The ground-state spin of Fe₆ as a triangular antiprism

All 6 sites are Fe³⁺ (s = 5/2). H = Σ J Sᵢ·Sⱼ over 12 bonds (model values, cm⁻¹):
J = 60 on 1–4, 1–5, 2–5, 2–6, 3–4, 3–6
J = 20 on 1–2, 1–3, 2–3, 4–5, 4–6, 5–6
Without diagonalizing, which total spin from 0 to 15 has the least energy E(S)? M is the total Sᶻ.

Bounds are rounded outwards (lower ones down, upper ones up). Differences and the percentage come from the printed bounds.

Lieb–Mattis fails on the loop 1–2–3–1, with its 3 antiferromagnetic bonds. A best collinear state turns 4, 5, 6 down and frustrates 1–2, 1–3, 2–3, 4–5, 4–6, 5–6, for an energy −3000 + 2×750 = −1500 and |M| = 0.

S(A) sums the spins on the sites A, and a ⊗ b → c gives the sizes of two spins and of their sum. In a coupled state Sᵢ acts as gᵢS(A) (projection theorem), with g = 1 at first. Joining A to B adds the energy K times the product S(A)·S(B), where K = Σ J gᵢgⱼ over the bonds between them:
  Align S(1,2) to 5: g = 1/2, inner bonds 20×6.25 = 125.
  Align S(4,6) to 5: g = 1/2, inner bonds 20×6.25 = 125.
  S₃ with S(4,6), 5/2 ⊗ 5 → 5/2: product (8.75 − 8.75 − 30)/2 = −15, K = 2×60×(1/2) = 60, energy −900; g scales by (8.75 − 15)/8.75 = −5/7 and 12/7.
  S(3,4,6) with S₅, 5/2 ⊗ 5/2 → 5: product (30 − 8.75 − 8.75)/2 = 6.25, K = 2×20×(6/7) = 240/7, energy 1500/7; g scales by 1/2 and 1/2.
  S(1,2) with S(3,4,5,6), 5 ⊗ 5 → 0: product (0 − 30 − 30)/2 = −30, K = 2×20×(−5/14)×(1/2) + 2×60×(3/7)×(1/2) + 2×60×(1/2)×(1/2) = 340/7, energy −10200/7.
So min E ≤ 2×125 − 900 + 1500/7 − 10200/7 = −13250/7, with S = 0. A matrix-product state certifies E(0) ≤ −1986.1. Any sector with a lower bound above that is out.

Split H − 230M into solvable pieces, whose minima add up to a lower bound. M′ is a piece's own M:
  20 S₁·S₄ − 40M′ is least at 5/2 ⊗ 5/2 → 1: 20×(−7.75) − 40×1 = −195; likewise S₁·S₅, S₂·S₅, S₂·S₆, S₃·S₄ and S₃·S₆
  10 S(1,2,5)² − 50M′ is least at spin 3/2: 10×3.75 − 50×(3/2) = −37.5; likewise S(1,3,4)², S(1,4,5)², S(2,3,6)², S(2,5,6)² and S(3,4,6)²
Bonds in several pieces get their full J: 3×20 = 60 on 1–4 (and bonds equivalent by symmetry). The pieces' fields total 3×50 + 2×40 = 230 on every site. Subtract the squares' s(s+1) terms, 1575. The sum is −6×195 − 6×37.5 − 1575 = −2970, so at M = S, E(S) ≥ −2970 + 230S. That reaches −1986.1 at S ≈ 4.28, and excludes S ≥ 5.

A moment bound minimizes ⟨H⟩ requiring only ⟨O†O⟩ ≥ 0 for spin polynomials O of a given degree (at degree 3, scalars and vectors on connected sites), and that S² acts as S(S+1) in the moments used. Optimality adds two facts about a sector's lowest state: ⟨[H, Sᵢ·Sⱼ×Sₖ]⟩ = 0, and ⟨[O, [H, O]]⟩ ≥ 0 for O = Σ c Sᵢ·Sⱼ. Certified bounds on E(S) (costs are for S = 0), with a dash where one wasn't run:
S | multiplets | degree 1 (3 moments, <0.1 s) ≥ | degree 2 (20, <0.1 s) ≥ | + optimality (20, <0.1 s) ≥ | + degree 3 (91, 2 s) ≥ | trial ≤
0 | 111 | −2100.1 | −1997.6 | −1997.3 | −1987.5 | −1986.1
1 | 315 | −2060.1 | −1959.7 | −1958.2 | −1945.7 | −1944.7
2 | 475 | −1980.1 | −1878.9 | – | – | –
3 | 575 | −1860.1 | – | – | – | –
4 | 609 | −1700.1 | – | – | – | –
The spins not listed are already excluded.

Degree 1 removes S = 2, 3 and 4; degree 2 removes S = 1. E(0) is enclosed to 1.4 cm⁻¹ (0.070% of 1986.1). So the ground state has S = 0, as the collinear state suggests. The lowest level of another spin lies between −1945.7 + 1986.1 = 40.4 and −1944.7 + 1987.5 = 42.8 cm⁻¹ higher.

Uncertified, symmetrized ⟨Sᵢ·Sⱼ⟩ at S = 0 in the last relaxation (trial state in brackets), for one bond of each symmetry class: 4.20 (4.30) on 1–2, −6.92 (−6.95) on 1–4.